Certifying the spin gap of a C₉H₉ cation with one triangle in the Hubbard model

The neutral parent is C₉H₉, with the SMILES [CH2]C(=C)C1=CC1=CC=C. Its nine carbons, numbered in that order, have one π orbital each, and the nine bonds are 1–2–3, 4–5–6–7–8–9, 2–4 and 4–6. The Hamiltonian is H = −t Σ hᵢⱼ + U Σ nᵢ↑nᵢ↓, where hᵢⱼ = Σσ (c†ᵢσ cⱼσ + h.c.) hops along a bond. Here t = 1 and U = 2, so energies are in units of t.

For eight π electrons in this finite lattice model, E(S) is the lowest energy with total spin S. Which spin lies lowest, and by how much?

Bounds are rounded outwards (lower ones down, upper ones up). Gaps and ratios come from the rounded numbers.

The Hückel levels are −2.410, −1.569, −1.220, −0.179, 0, 0.735, 1, 1.689 and 1.954, so eight free electrons close a shell below a gap of 0.179. Atom by atom, the frontier orbitals are (0.14, 0.02, 0.14, −0.27, −0.29, 0.22, 0.60, −0.11, −0.62) at −0.179 and (0.71, 0, −0.71, 0, 0, 0, 0, 0, 0) at 0. The table has the first four of the five possible spins.

S | multiplets | free electrons | E(S) ≤ (Lanczos vector)
0 | 5,292 | −10.76 | −7.9399
1 | 7,560 | −10.58 | −7.9627
2 | 2,700 | −8.62 | −6.5399
3 | 315 | −6.05 | −4.8305

The trial states suggest Δ = E(0) − E(1) ≈ 0.0228, but a positive lower bound on Δ needs a lower bound on E(0) above −7.9627. We minimize ⟨H⟩ over moments for which ⟨A†B⟩ is a positive semidefinite matrix, and verify the dual solution in interval arithmetic. The sector enters as ⟨A†Z⟩ = 0 for Z = Σnᵢ − 8 and the total Sᶻ − S and S⁺, which annihilate a multiplet's top state. Moments are averaged over the symmetry (1↔3). Rung 0 draws A and B from 1, cᵢσ, nᵢ, nᵢ↑nᵢ↓, cᵢ↑cᵢ↓ and the spins Sᵢ, and each later rung adds a family, all together with adjoints, spin-rotated images and i ↔ j.

rung | added | moments | seconds | E(0) ≥ | E(1) ≥ | Δ ≥ | Δ ≤
0 | – | 218 and 398 | 0.3 | −10.6247 | −10.5765 | −2.6620 | 2.6366
1 | nᵢ↓cᵢ↑ on the 9 atoms | 304 and 570 | 0.5 | −8.4916 | −8.2046 | −0.5289 | 0.2647
2 | Sᶻᵢcⱼ↑ + S⁻ᵢcⱼ↓ on the 9 bonds | 599 and 1191 | 2.0 | −8.1587 | −8.0533 | −0.1960 | 0.1134
3 | Sᶻᵢcₖ↑ + S⁻ᵢcₖ↓ on the 9 pairs i, k two bonds apart | 1035 and 2181 | 11 | −8.0543 | −8.0182 | −0.0916 | 0.0783
4 | nᵢcⱼ↑ on the 9 bonds | 1600 and 3353 | 30 | −8.0364 | −7.9994 | −0.0737 | 0.0595
5 | c†ᵢσ cⱼσ′ and cᵢσ cⱼσ′ on the 9 bonds | 1842 and 4018 | 42 | −8.0331 | −7.9982 | −0.0704 | 0.0583

No rung proves Δ > 0: the last leaves 0.0932 between the bounds on E(0), which is 4.1 times the expected gap. The differences of each rung's two lower bounds, −0.2870, −0.1054, −0.0361, −0.0370 and −0.0349 from rung 1 on, are only estimates, and rungs 1, 2, 3, 4 and 5 have the sign opposite to the trial states'.

Fixing Sᶻ = 0 alone could never prove this order, since the triplet has such a component too. At rung 3 the bound with no condition on the spin is −8.0588, against −8.0543 for S = 0.

Some uncertified moments at rung 5, beside the symmetry-averaged trial states', are:

moment | S = 0, optimum | S = 0, trial | S = 1, optimum | S = 1, trial
⟨Sᶻ₁⟩ | 0.000 | 0.000 | 0.297 | 0.297
⟨Sᶻ₂⟩ | 0.000 | 0.000 | −0.060 | −0.066
⟨Sᶻ₄⟩ | 0.000 | 0.000 | 0.029 | 0.029
⟨Sᶻ₅⟩ | 0.000 | 0.000 | 0.036 | 0.031
⟨Sᶻ₆⟩ | 0.000 | 0.000 | 0.011 | 0.008
⟨Sᶻ₇⟩ | 0.000 | 0.000 | 0.204 | 0.217
⟨Sᶻ₈⟩ | 0.000 | 0.000 | −0.055 | −0.062
⟨Sᶻ₉⟩ | 0.000 | 0.000 | 0.242 | 0.250
⟨h₁₂⟩ | 1.182 | 1.212 | 1.184 | 1.199
⟨h₂₄⟩ | 0.788 | 0.709 | 0.779 | 0.747
⟨h₄₅⟩ | 1.252 | 1.249 | 1.242 | 1.256
⟨h₄₆⟩ | 0.979 | 1.057 | 0.994 | 1.015
⟨h₅₆⟩ | 1.130 | 1.151 | 1.151 | 1.163
⟨h₆₇⟩ | 0.956 | 0.871 | 0.933 | 0.909
⟨h₇₈⟩ | 1.181 | 1.199 | 1.176 | 1.175
⟨h₈₉⟩ | 1.351 | 1.337 | 1.357 | 1.363
electrons per orbital at −0.179 | 1.025 | 0.986 | 0.993 | 0.991
electrons per orbital at 0.000 | 0.974 | 1.000 | 1.000 | 1.000
electrons per orbital at 0.735 | 0.071 | 0.081 | 0.079 | 0.065
electrons per orbital at 1.000 | 0.054 | 0.053 | 0.055 | 0.054

For other values of U the first rungs give these lower bounds on Δ.

U | E(1) ≤ | E(0) ≤ | difference | rung 1 | rung 2 | rung 3
1 | −9.127 | −9.106 | 0.021 | −0.297 | −0.102 | −0.043
4 | −6.348 | −6.333 | 0.015 | −0.872 | −0.354 | −0.199
8 | −4.764 | −4.758 | 0.006 | −1.164 | −0.469 | −0.300
16 | −3.670 | −3.669 | 0.001 | −1.277 | −0.485 | −0.330